Ground state of a quantum tree with five Dirichlet ends

The wires are AB, BC, CD, CE, EF, EG, GH, GI, IJ, IK, JL, LM, BO, FO, FO, JO, LO of length 1. On each, the Hamiltonian is −d²/dx². At an end marked O, ψ = 0. At the vertices A to M, ψ is continuous and its outgoing slopes add up to zero. Bound the lowest level λ₁.

Bounds are rounded outwards (lower ones down, upper ones up), and the tabulated energies are rounded up. Gaps come from the printed bounds.

The total length is 17, and cutting AB, CD, GH, IK or LM would isolate a part from O, so rearrangement onto an interval with one free end gives λ₁ ≥ π²/1156 ≥ 0.00853.

The torsion function w solves −w″ = 1. Its vertex values, named after the vertices, obey Σ(own − neighbour's)/ℓ = Σℓ/2, summed over a vertex's wires, of lengths ℓ:

2A − 2B = 1
−2A + 6B − 2C = 3
−2B + 6C − 2D − 2E = 3
−2C + 2D = 1
−2C + 6E − 2F − 2G = 3
−2E + 6F = 3
−2E + 6G − 2H − 2I = 3
−2G + 2H = 1
−2G + 6I − 2J − 2K = 3
−2I + 6J − 2L = 3
−2I + 2K = 1
−2J + 6L − 2M = 3
−2L + 2M = 1

So (A, B, C, D, E, F, G, H, I, J, K, L, M) = (60, 53, 78, 85, 75, 32, 94, 101, 85, 48, 92, 38, 45)/14.

wire | ℓ | w, with x from the first end | maximum | ∫w | ∫w²
AB | 1 | 30/7 − x²/2 | 30/7 at A | 173/42 | 16.989
BC | 1 | 53/14 + 16x/7 − x²/2 | 39/7 at C | 100/21 | 22.943
CD | 1 | 39/7 + x − x²/2 | 85/14 at D | 124/21 | 34.888
CE | 1 | 39/7 + 2x/7 − x²/2 | 275/49 at x = 2/7 | 233/42 | 30.781
EF | 1 | 75/14 − 18x/7 − x²/2 | 75/14 at E | 82/21 | 16.035
EG | 1 | 75/14 + 13x/7 − x²/2 | 47/7 at G | 257/42 | 37.598
GH | 1 | 47/7 + x − x²/2 | 101/14 at H | 148/21 | 49.691
GI | 1 | 47/7 − x/7 − x²/2 | 47/7 at G | 136/21 | 41.977
IJ | 1 | 85/14 − 15x/7 − x²/2 | 85/14 at I | 29/6 | 23.945
IK | 1 | 85/14 + x − x²/2 | 46/7 at K | 269/42 | 41.043
JL | 1 | 24/7 − 3x/14 − x²/2 | 24/7 at J | 3.155 | 9.996
LM | 1 | 19/7 + x − x²/2 | 45/14 at M | 64/21 | 9.310
BO | 1 | 53/14 − 23x/7 − x²/2 | 53/14 at B | 83/42 | 5.101
FO | 1 | 16/7 − 25x/14 − x²/2 | 16/7 at F | 1.226 | 1.940
FO | 1 | 16/7 − 25x/14 − x²/2 | 16/7 at F | 1.226 | 1.940
JO | 1 | 24/7 − 41x/14 − x²/2 | 24/7 at J | 1.798 | 4.212
LO | 1 | 19/7 − 31x/14 − x²/2 | 19/7 at L | 1.440 | 2.690

For a positive function, the least value of −w″/w is a lower bound (Barta), so λ₁ ≥ 1/max w ≥ 0.1386. As a trial state, w gives λ₁ ≤ ∫w/∫w² ≈ 68.988/351.08, at most 0.1966.

A bound on λ₂ comes from the trace of the Green function. Between vertices it is the inverse R of the conductance matrix, and 126R has the lower triangle

A: 221
B: 95 95
C: 64 64 128
D: 64 64 128 254
E: 33 33 66 66 99
F: 11 11 22 22 33 53
G: 24 24 48 48 72 24 144
H: 24 24 48 48 72 24 144 270
I: 15 15 30 30 45 15 90 90 135
J: 6 6 12 12 18 6 36 36 54 72
K: 15 15 30 30 45 15 90 90 135 54 261
L: 3 3 6 6 9 3 18 18 27 36 27 81
M: 3 3 6 6 9 3 18 18 27 36 27 81 207

Setting ψ = 0 at all vertices lowers no level, and reduces Σ1/λₙ by T = Σℓ(Rᵤᵤ + Rᵤᵥ + Rᵥᵥ)/3 = (411 + 287 + 510 + 293 + 185 + 315 + 558 + 369 + 261 + 531 + 189 + 369 + 95 + 53 + 53 + 72 + 81)/378 = 772/63. It leaves the lowest levels π² and π². So 1/λ₁ ≤ T + 1/π², or λ₁ ≥ 0.08093, and 1/λ₂ ≤ T + 2/π² − 1/0.1966, or λ₂ ≥ 0.135. That fails to clear 0.1966.

Grounding one more vertex (ψ = 0 there) gives a lowest level of at most λ₂. The new torsion function peaks at 6.749 for A, 6.258 for B, 5.266 for C, 6.067 for D, 91/22 for E, 6.179 for F, 23/6 for G, 4.789 for H, 85/18 for I, 11/2 for J, 5.316 for K, 119/18 for L and 319/46 for M. With G grounded it has A = 19/6, B = 8/3, C = 10/3, D = 23/6, E = 2, F = 7/6, H = 1/2, I = 15/8, J = 7/4, K = 19/8, L = 15/8, M = 19/8 and peaks at D, so Barta gives λ₂ ≥ 0.260.

The energy of w is 68.988/351.08 ≈ 0.196502, and its variance is 17/351.08 − 0.196502² ≈ 0.009809. Temple's bound is 0.196502 − 0.009809/(0.26 − 0.196502), so λ₁ ≥ 0.0420, no better than Barta's 0.1386. Each further step solves −v″ = w and replaces w by v. The table gives its energy and variance, and Temple's bound both with λ₂ ≥ 0.26 and with λ₂ ≥ 0.407, which an exact count of levels proves.

step | upper | variance | lower, with 0.26 | with 0.407 | smaller gap/upper | time so far
1 | 0.19651 | 0.009809 | 0.0420 | 0.1499 | 24% | <1 ms
2 | 0.19012 | 0.0002089 | 0.18713 | 0.18915 | 0.51% | 2 ms
3 | 0.18977157 | 1.403×10⁻⁵ | 0.189571 | 0.189706 | 0.035% | 5 ms
4 | 0.18974415 | 1.2×10⁻⁶ | 0.1897270 | 0.1897386 | 0.0029% | 7 ms